Certifying the spin gap of a C₉H₉ radical with one triangle in the Hubbard model

The molecule is C₉H₉, with the SMILES [CH2]C=C1C=C1C(=C)C=C. Its nine carbons, numbered in that order, have one π orbital each, and the nine bonds are 1–2–…–7, 8–9, 3–5 and 6–8. The Hamiltonian is H = −t Σ hᵢⱼ + U Σ nᵢ↑nᵢ↓, where hᵢⱼ = Σσ (c†ᵢσ cⱼσ + h.c.) hops along a bond. Here t = 1 and U = 4, so energies are in units of t.

For nine π electrons in this finite lattice model, E(S) is the lowest energy with total spin S. Which spin lies lowest, and by how much?

Bounds are rounded outwards (lower ones down, upper ones up). Gaps and percentages come from the rounded numbers.

The Hückel levels are −2.414, −1.618, −1, −0.618, 0.414, 0.618, 1, 1.618 and 2, so nine free electrons leave an open shell, with one in the orbital at 0.414. Atom by atom, the frontier orbital is (0.42, −0.18, −0.35, −0.05, 0.37, 0.25, −0.60, 0.12, −0.30) at 0.414. The odd ring on atoms 3, 4 and 5 puts the graph outside Lieb's theorem. The table has the first four of the five possible spins.

S | multiplets | free electrons | E(S) ≤ (numerical eigenvector)
1/2 | 8,820 | −10.89 | −4.825
3/2 | 5,760 | −9.65 | −4.310
5/2 | 1,215 | −7.65 | −3.502
7/2 | 80 | −4.41 | −1.983

The trial states suggest Δ = E(3/2) − E(1/2) ≈ 0.515, but a positive lower bound on Δ needs a lower bound on E(3/2) above −4.825. We minimize ⟨H⟩ over moments for which ⟨A†B⟩ is a positive semidefinite matrix, and verify the dual solution in interval arithmetic. The sector enters as ⟨A†Z⟩ = 0 for Z = Σnᵢ − 9 and the total Sᶻ − S and S⁺, which annihilate a multiplet's top state. Rung 0 draws A and B from 1, cᵢσ, nᵢ, nᵢ↑nᵢ↓, cᵢ↑cᵢ↓ and the spins Sᵢ, and each later rung adds a family, all together with adjoints, spin-rotated images and i ↔ j.

rung | added | moments | seconds | E(1/2) ≥ | E(3/2) ≥ | Δ ≥ | Δ ≤
0 | – | 495 and 495 | 0.3 | −10.659 | −9.532 | −4.707 | 6.349
1 | nᵢ↓cᵢ↑ on the 9 atoms | 711 and 711 | 0.6 | −5.720 | −5.085 | −0.260 | 1.410
2 | Sᶻᵢcⱼ↑ + S⁻ᵢcⱼ↓ on the 9 bonds | 1503 and 1503 | 3.9 | −5.146 | −4.622 | 0.203 | 0.836
3 | Sᶻᵢcₖ↑ + S⁻ᵢcₖ↓ on the 9 pairs i, k two bonds apart | 2850 and 2850 | 24 | −5.012 | −4.550 | 0.275 | 0.702
4 | c†ⱼ↓cᵢ↑cᵢ↓ on the 9 bonds | 4405 and 4405 | 56 | −4.993 | −4.516 | 0.309 | 0.683

Rung 2 is the first to prove Δ > 0, and the last bracket is 73% as wide as the expected gap. For the other spins, rung 1 without the condition on S⁺ gives E(S) ≥ −4.040 for all S ≥ 5/2. So the ground state is a doublet, and these bounds put every other spin at least 0.309 higher. The differences of each rung's two lower bounds, 0.635, 0.524, 0.462 and 0.477 from rung 1 on, are only estimates. At rung 2, a rotation-invariant mixture with only ⟨S²⟩ ≥ 15/4 has 756 moments and gives E(3/2) ≥ −5.210, a loss of 0.588. Keeping Sᶻ = 3/2 but dropping the condition on S⁺ gives −4.625, a loss of 0.003.

Some uncertified moments at rung 4, beside the trial states', are:

moment | S = 1/2, optimum | S = 1/2, trial | S = 3/2, optimum | S = 3/2, trial
⟨Sᶻ₁⟩ | 0.149 | 0.203 | 0.288 | 0.347
⟨Sᶻ₂⟩ | −0.033 | −0.078 | 0.022 | −0.037
⟨Sᶻ₃⟩ | 0.105 | 0.178 | 0.125 | 0.190
⟨Sᶻ₄⟩ | 0.009 | −0.105 | 0.240 | 0.232
⟨Sᶻ₅⟩ | 0.091 | 0.172 | 0.072 | −0.013
⟨Sᶻ₆⟩ | −0.028 | −0.069 | 0.053 | 0.094
⟨Sᶻ₇⟩ | 0.188 | 0.207 | 0.400 | 0.424
⟨Sᶻ₈⟩ | 0.015 | 0.033 | 0.056 | 0.007
⟨h₁₂⟩ | 1.155 | 1.157 | 0.916 | 0.890
⟨h₂₃⟩ | 0.932 | 0.909 | 1.044 | 1.105
⟨h₃₄⟩ | 0.889 | 0.969 | 0.623 | 0.440
⟨h₃₅⟩ | 0.502 | 0.294 | 0.648 | 0.568
⟨h₄₅⟩ | 0.924 | 0.985 | 0.811 | 0.995
⟨h₅₆⟩ | 0.903 | 0.873 | 0.925 | 0.888
⟨h₆₇⟩ | 1.036 | 1.081 | 0.652 | 0.550
⟨h₆₈⟩ | 0.718 | 0.644 | 0.955 | 0.948
electrons per orbital at −0.618 | 1.580 | 1.587 | 1.188 | 1.133
electrons per orbital at 0.414 | 0.837 | 0.901 | 0.944 | 0.965
electrons per orbital at 0.618 | 0.526 | 0.459 | 0.832 | 0.919
electrons per orbital at 1.000 | 0.318 | 0.331 | 0.438 | 0.374
electrons per orbital at 1.618 | 0.214 | 0.222 | 0.242 | 0.268

For other values of U the first rungs give these lower bounds on Δ.

U | E(1/2) ≤ | E(3/2) ≤ | difference | rung 1 | rung 2
1 | −8.822 | −7.851 | 0.971 | 0.810 | 0.902
2 | −7.133 | −6.361 | 0.772 | 0.342 | 0.591
8 | −2.737 | −2.447 | 0.290 | −0.476 | 0.022
16 | −1.422 | −1.271 | 0.151 | −0.340 | 0.000